Rotating before bounding: an Ising–XXZ model on an open chain of five sites

Each site has a spin ½ with Pauli matrices X, Y, Z, and a string is a product of these. Enclose the lowest eigenvalue E₀ of
  (a) H = 4Z₁Z₂ + Z₂Z₃ + Z₃Z₄ + 4Z₄Z₅ + 4X₁X₂ + 4Y₁Y₂ + 2X₃X₄ + 2Y₃Y₄
  (b) H = 3Z₁Z₂ + 2Z₂Z₃ + 3Z₃Z₄ + 3Z₄Z₅ + X₃X₄ + Y₃Y₄ + X₁X₂ + Y₁Y₂
  (c) H = Z₁Z₂ + Z₂Z₃ + Z₃Z₄ + Z₄Z₅ + X₂X₃ + Y₂Y₃ + X₄X₅ + Y₄Y₅

Bounds, including intermediate ones, are rounded outwards (lower ones down, upper ones up). Percentages come from the rounded numbers as printed.

(a) A sum Σ aP of mutually anticommuting strings squares to Σ a², so it is at least −√(Σ a²). Splitting the terms into such groups,
  4Y₁Y₂ + Z₂Z₃ ≥ −√(16 + 1) = −√17
  2Y₃Y₄ + 4Z₄Z₅ ≥ −√(4 + 16) = −2√5
  4X₁X₂ + 4Z₁Z₂ + 2X₃X₄ + Z₃Z₄ ≥ −11 (term by term)
and E₀ ≥ −11 − 2√5 − √17 ≥ −19.5953.

A unitary U = exp(iθG/2) keeps the spectrum but changes this bound, so G and θ can be chosen to improve it. A string P that anticommutes with G becomes U†PU = cP + i·sPG, where c = cos θ and s = sin θ. G = Y₃X₄Z₅ with c = 0.96, s = 0.28 sends
  Z₂Z₃ → 0.96Z₂Z₃ + 0.28Z₂X₃X₄Z₅, 4Z₄Z₅ → 3.84Z₄Z₅ − 1.12Y₃Y₄, 2X₃X₄ → 1.92X₃X₄ − 0.56Z₃Z₅, 2Y₃Y₄ → 1.92Y₃Y₄ + 0.56Z₄Z₅
and gives H′ = 4Z₁Z₂ + 0.96Z₂Z₃ + 0.28Z₂X₃X₄Z₅ + Z₃Z₄ + 4.4Z₄Z₅ + 0.8Y₃Y₄ + 4X₁X₂ + 4Y₁Y₂ + 1.92X₃X₄ − 0.56Z₃Z₅.

Grouping again,
  4X₁X₂ ≥ −4
  4Z₁Z₂ ≥ −4
  4Y₁Y₂ + 0.96Z₂Z₃ + 0.28Z₂X₃X₄Z₅ ≥ −4.124
  1.92X₃X₄ + 4.4Z₄Z₅ ≥ −4.801
  Z₃Z₄ ≥ −1
  0.8Y₃Y₄ − 0.56Z₃Z₅ ≥ −0.977
so E₀ ≥ −18.902.

For an upper bound, use the original H and take these blocks side by side (unnormalized, with Z = 1 on ↑):
  |↑↓⟩ − |↓↑⟩ on sites 1 and 2, with ⟨Z₂⟩ = 0, ⟨X₁X₂⟩ = ⟨Y₁Y₂⟩ = ⟨Z₁Z₂⟩ = −1
  5|↑↓↑⟩ − 2|↓↑↑⟩ on sites 3, 4 and 5, with ⟨Z₃⟩ = 21/29, ⟨X₃X₄⟩ = ⟨Y₃Y₄⟩ = −20/29, ⟨Z₃Z₄⟩ = −1, ⟨Z₄Z₅⟩ = −21/29
A term's mean is the product of its parts' means in the blocks. This gives ⟨H⟩ = 4·(−1) − 1 + 4·(−21/29) + 4·(−1) + 4·(−1) + 2·(−20/29) + 2·(−20/29) = −541/29 ≤ −18.6551.

Hence −18.902 ≤ E₀ ≤ −18.6551, a gap of 1.3% of the trial energy's depth below the spectrum's mean (at 0). Numerically (uncertified) E₀ ≈ −18.7063, so the lower bound has 79% of the slack.

(b) Grouping the terms,
  2Z₂Z₃ + X₃X₄ ≥ −√(4 + 1) = −√5
  Y₃Y₄ + 3Z₄Z₅ ≥ −√(1 + 9) = −√10
  X₁X₂ + 3Z₁Z₂ + Y₁Y₂ + 3Z₃Z₄ ≥ −8 (term by term)
and E₀ ≥ −8 − √5 − √10 ≥ −13.3984.

G = Y₃X₄Z₅ with c = 0.96, s = 0.28 sends
  2Z₂Z₃ → 1.92Z₂Z₃ + 0.56Z₂X₃X₄Z₅, 3Z₄Z₅ → 2.88Z₄Z₅ − 0.84Y₃Y₄, X₃X₄ → 0.96X₃X₄ − 0.28Z₃Z₅, Y₃Y₄ → 0.96Y₃Y₄ + 0.28Z₄Z₅
and gives H′ = 3Z₁Z₂ + 1.92Z₂Z₃ + 0.56Z₂X₃X₄Z₅ + 3Z₃Z₄ + 3.16Z₄Z₅ + 0.12Y₃Y₄ + 0.96X₃X₄ − 0.28Z₃Z₅ + X₁X₂ + Y₁Y₂.
G = Y₁X₂Z₃ with c = 0.96, s = 0.28 sends
  1.92Z₂Z₃ → 1.8432Z₂Z₃ − 0.5376Y₁Y₂, 0.12Y₃Y₄ → 0.1152Y₃Y₄ − 0.0336Y₁X₂X₃Y₄, 0.96X₃X₄ → 0.9216X₃X₄ + 0.2688Y₁X₂Y₃X₄, X₁X₂ → 0.96X₁X₂ − 0.28Z₁Z₃, Y₁Y₂ → 0.96Y₁Y₂ + 0.28Z₂Z₃
and gives H″ = 3Z₁Z₂ + 2.1232Z₂Z₃ + 0.4224Y₁Y₂ + 0.56Z₂X₃X₄Z₅ + 3Z₃Z₄ + 3.16Z₄Z₅ + 0.1152Y₃Y₄ − 0.0336Y₁X₂X₃Y₄ + 0.9216X₃X₄ + 0.2688Y₁X₂Y₃X₄ − 0.28Z₃Z₅ + 0.96X₁X₂ − 0.28Z₁Z₃.

Grouping again,
  0.96X₁X₂ + 2.1232Z₂Z₃ + 0.56Z₂X₃X₄Z₅ ≥ −2.397
  3Z₁Z₂ ≥ −3
  0.4224Y₁Y₂ − 0.28Z₁Z₃ ≥ −0.507
  0.9216X₃X₄ + 0.2688Y₁X₂Y₃X₄ + 3.16Z₄Z₅ ≥ −3.303
  3Z₃Z₄ ≥ −3
  −0.0336Y₁X₂X₃Y₄ + 0.1152Y₃Y₄ − 0.28Z₃Z₅ ≥ −0.305
so E₀ ≥ −12.512.

For an upper bound, use the original H and take these blocks side by side:
  |↑↓⟩ − 2|↓↑⟩ on sites 1 and 2, with ⟨Z₂⟩ = 3/5, ⟨X₁X₂⟩ = ⟨Y₁Y₂⟩ = −4/5, ⟨Z₁Z₂⟩ = −1
  |↑↓↓⟩ − 4|↓↑↓⟩ on sites 3, 4 and 5, with ⟨Z₃⟩ = ⟨Z₄Z₅⟩ = −15/17, ⟨X₃X₄⟩ = ⟨Y₃Y₄⟩ = −8/17, ⟨Z₃Z₄⟩ = −1
This gives ⟨H⟩ = 3·(−1) + 2·(3/5)·(−15/17) + 3·(−1) + 3·(−15/17) − 8/17 − 8/17 − 4/5 − 4/5 = −1041/85 ≤ −12.2470.

Hence −12.512 ≤ E₀ ≤ −12.2470, a gap of 2.2% of the trial energy's depth below the spectrum's mean (at 0). Numerically E₀ ≈ −12.3057, so the lower bound has 78% of the slack.

(c) Grouping the terms,
  Z₁Z₂ + X₂X₃ ≥ −√(1 + 1) = −√2
  Z₃Z₄ + X₄X₅ ≥ −√(1 + 1) = −√2
  Z₂Z₃ + Y₂Y₃ + Z₄Z₅ + Y₄Y₅ ≥ −4 (term by term)
and E₀ ≥ −4 − 2√2 ≥ −6.8285.

G = Z₁Y₂X₃ with c = 0.6, s = 0.8 sends
  Z₁Z₂ → 0.6Z₁Z₂ + 0.8X₂X₃, Z₃Z₄ → 0.6Z₃Z₄ − 0.8Z₁Y₂Y₃Z₄, X₂X₃ → 0.6X₂X₃ − 0.8Z₁Z₂, Y₂Y₃ → 0.6Y₂Y₃ + 0.8Z₁Z₃
and gives H′ = −0.2Z₁Z₂ + 1.4X₂X₃ + Z₂Z₃ + 0.6Z₃Z₄ − 0.8Z₁Y₂Y₃Z₄ + Z₄Z₅ + 0.6Y₂Y₃ + 0.8Z₁Z₃ + X₄X₅ + Y₄Y₅.
G = Z₁Y₂Y₃Y₄X₅ with c = 0.6, s = −0.8 sends
  −0.2Z₁Z₂ → −0.12Z₁Z₂ + 0.16X₂Y₃Y₄X₅, −0.8Z₁Y₂Y₃Z₄ → −0.48Z₁Y₂Y₃Z₄ + 0.64X₄X₅, 0.8Z₁Z₃ → 0.48Z₁Z₃ − 0.64Y₂X₃Y₄X₅, X₄X₅ → 0.6X₄X₅ + 0.8Z₁Y₂Y₃Z₄, Y₄Y₅ → 0.6Y₄Y₅ − 0.8Z₁Y₂Y₃Z₅
and gives H″ = −0.12Z₁Z₂ + 0.16X₂Y₃Y₄X₅ + 1.4X₂X₃ + Z₂Z₃ + 0.6Z₃Z₄ + 0.32Z₁Y₂Y₃Z₄ + 1.24X₄X₅ + Z₄Z₅ + 0.6Y₂Y₃ + 0.48Z₁Z₃ − 0.64Y₂X₃Y₄X₅ + 0.6Y₄Y₅ − 0.8Z₁Y₂Y₃Z₅.

Grouping again,
  −0.12Z₁Z₂ + 0.6Y₂Y₃ + 0.16X₂Y₃Y₄X₅ ≥ −0.633
  1.4X₂X₃ + 0.48Z₁Z₃ − 0.64Y₂X₃Y₄X₅ ≥ −1.613
  Z₂Z₃ ≥ −1
  0.6Z₃Z₄ + 1.24X₄X₅ − 0.8Z₁Y₂Y₃Z₅ ≥ −1.593
  0.32Z₁Y₂Y₃Z₄ + 0.6Y₄Y₅ ≥ −0.68
  Z₄Z₅ ≥ −1
so E₀ ≥ −6.519.

For an upper bound, use the original H and start from the uniform mixture with X₂X₃ = Z₂Z₃ = Z₄Z₅ = Y₄Y₅ = −1. Apply U in turn for
  G = Z₁Y₂X₃, c₁ = 15/17, s₁ = 8/17
  G = Z₃X₄Y₅, c₂ = 24/25, s₂ = −7/25
Only products of the fixed strings have nonzero means in the starting state, so ⟨Z₁Z₂⟩ = −s₁ = −8/17, ⟨Z₂Z₃⟩ = ⟨Z₄Z₅⟩ = −1, ⟨Z₃Z₄⟩ = s₂ = −7/25, ⟨X₂X₃⟩ = ⟨Y₂Y₃⟩ = −c₁c₂ = −72/85, ⟨X₄X₅⟩ = ⟨Y₄Y₅⟩ = −c₂ = −24/25. This gives ⟨H⟩ = −8/17 − 1 − 7/25 − 1 − 72/85 − 72/85 − 24/25 − 24/25 = −541/85 ≤ −6.3647.

Hence −6.519 ≤ E₀ ≤ −6.3647, a gap of 2.4% of the trial energy's depth below the spectrum's mean (at 0). Numerically E₀ ≈ −6.3778, so the lower bound has 92% of the slack.